The spinless Salpeter equation for two massless quarks in the Cornell potential

In the continuum in three dimensions (ħ = c = 1, r in GeV⁻¹), H = 2|p| + V(r), with V = −0.25/r + 0.2r. Bound the lowest level E for ℓ = 0, 1 and 3. Gaps are relative to the kinetic energy.

Bounds are rounded outwards (lower ones down, upper ones up). Gaps and other percentages come from the printed numbers.

Two local substitutes for the root give lower bounds. One is Herbst's inequality, which in the sector ℓ is |p| ≥ C/r with C = 2Γ(ℓ/2 + 1)²/Γ(ℓ/2 + ½)². The other uses that the square root is operator monotone: for any φ(r), p² ≥ M = φ′ + (2ℓ + 2)φ/r − φ², so H ≥ V + 2√M if M ≥ 0. From above, the root lies below each tangent (p² + μ²)/(2μ), which gives a Schrödinger operator, and Ritz's method can take it exactly in momentum space. All bounds are proved in interval arithmetic. Brackets show the gap to the best bound on the other side.

For ℓ = 0, where the kinetic energy is about 0.762 (uncertified):
- With C = 2/π, V + 2C/r ≥ 0.9047, with its minimum at r ≈ 2.3, so E ≥ 0.904 (53%).
- φ = 0.5/r gives M = 0.25/r² and E ≥ 0.774 (70%), tightest at r ≈ 1.9.
- φ = 0.03/r + 0.9r/(4 + r²) gives M = 0.0291/r² + 2.646/(4 + r²) − 2.61r²/(4 + r²)² and E ≥ 1.037 (36%), tightest at r ≈ 3.0.
- φ = 0.1/r + 0.89r/(4 + r²) − 0.25r e^(−r) gives M = 0.09/r² + 2.492/(4 + r²) − 0.7e^(−r) + 0.25r e^(−r) − 2.5721r²/(4 + r²)² + 0.445r²e^(−r)/(4 + r²) − 0.0625r²e^(−2r) and E ≥ 1.084 (30%), tightest at r ≈ 2.8.
- The best φ solves a Klein–Gordon problem: a validated node count shows p² ≥ max(1.158 − V, 0)²/4, so E ≥ 1.158 (20%).
- The tangent μ = 0.39 adds 0.39 to the level of p²/0.39 + V, at most 1.0030, so E ≤ 1.393 (31%).
- The radial function e^(−0.46r) has ⟨V⟩ = 2471/4600 ≈ 0.5372 and ⟨p²⟩ = 0.2116, so Jensen's inequality would put its kinetic term below 0.9200. Its momentum density, ∝ p²/(p² + 0.2116)⁴, gives about 0.7809, so E ≤ 1.319 (21%).
- Polynomials of 4, 6 and 8 terms times e^(−0.6r) give E ≤ 1.31116, 1.31084 and 1.31081 (0.9 s).
So 1.158 ≤ E ≤ 1.31081, a gap of 20%. The last Ritz step gained under 0.1% of that.

For ℓ = 1, where the kinetic energy is about 0.978 (uncertified):
- With C = π/2, V + 2C/r ≥ 1.5209, with its minimum at r ≈ 3.8, so E ≥ 1.520 (31%).
- φ = 1.5/r gives M = 2.25/r² and E ≥ 1.483 (35%), tightest at r ≈ 3.7.
- φ = 2.99/r − 2.6e^(−0.5r) gives M = 0.0299/r² + 5.148e^(−0.5r)/r + 1.3e^(−0.5r) − 6.76e^(−r) and E ≥ 1.681 (15%), tightest at r ≈ 2.8.
- φ = 2.4/r − 3.1e^(−0.5r) + 0.5e^(−0.2r) gives M = 1.44/r² − 0.4e^(−0.2r)/r − 0.1e^(−0.2r) − 0.25e^(−0.4r) + 2.48e^(−0.5r)/r + 1.55e^(−0.5r) + 3.1e^(−0.7r) − 9.61e^(−r) and E ≥ 1.735 (9.3%), tightest at r ≈ 1.9 and 5.1.
- The best φ gives E ≥ 1.779 (4.8%).
- The tangent μ = 0.5 adds 0.5 to the level of p²/0.5 + V, at most 1.3882, so E ≤ 1.889 (11%).
- The radial function r e^(−0.54r) has ⟨V⟩ = 9271/10800 ≈ 0.8584 and ⟨p²⟩ = 0.2916, so Jensen's inequality would put its kinetic term below 1.0800. Its momentum density, ∝ p⁴/(p² + 0.2916)⁶, gives about 0.9778, so E ≤ 1.837 (5.9%).
- Polynomials of 4, 6 and 8 terms times r e^(−0.8r) give E ≤ 1.82600, 1.82581 and 1.82580 (0.9 s).
So 1.779 ≤ E ≤ 1.82580, a gap of 4.8%. The last Ritz step gained under 0.1% of that.

For ℓ = 3, where the kinetic energy is about 1.32 (uncertified):
- With C = 9π/8, V + 2C/r ≥ 2.335, with its minimum at r ≈ 5.8, so E ≥ 2.33 (17%).
- φ = 4/r gives M = 12/r² and E ≥ 2.31 (19%), tightest at r ≈ 5.8.
- φ = 5.5/r − 6.3e^(−0.5r) gives M = 8.25/r² + 18.9e^(−0.5r)/r + 3.15e^(−0.5r) − 39.69e^(−r) and E ≥ 2.475 (6.2%), tightest at r ≈ 6.9.
- φ = 6.99/r − 4e^(−0.5r) − 1.216r e^(−0.5r) gives M = 0.0699/r² + 23.92e^(−0.5r)/r + 8.05568e^(−0.5r) + 0.608r e^(−0.5r) − 16e^(−r) − 9.728r e^(−r) − 1.478656r²e^(−r) and E ≥ 2.519 (2.8%), tightest at r ≈ 4.0 and 7.1.
- The best φ gives E ≥ 2.543 (1.0%).
- The tangent μ = 0.67 adds 0.67 to the level of p²/0.67 + V, at most 1.9331, so E ≤ 2.604 (4.6%).
- The radial function r³ e^(−0.7r) has ⟨V⟩ = 1391/1120 ≈ 1.2420 and ⟨p²⟩ = 0.49, so Jensen's inequality would put its kinetic term below 1.4000. Its momentum density, ∝ p⁸/(p² + 0.49)¹⁰, gives about 1.3245, so E ≤ 2.567 (1.8%).
- Polynomials of 4, 6 and 8 terms times r³ e^(−r) give E ≤ 2.55647, 2.55641 and 2.55641 (1.1 s).
So 2.543 ≤ E ≤ 2.55641, a gap of 1.0%. The last Ritz step gained under 0.1% of that.

The step from ℓ = 0 to ℓ = 1 is therefore between 0.46 and 0.67 GeV.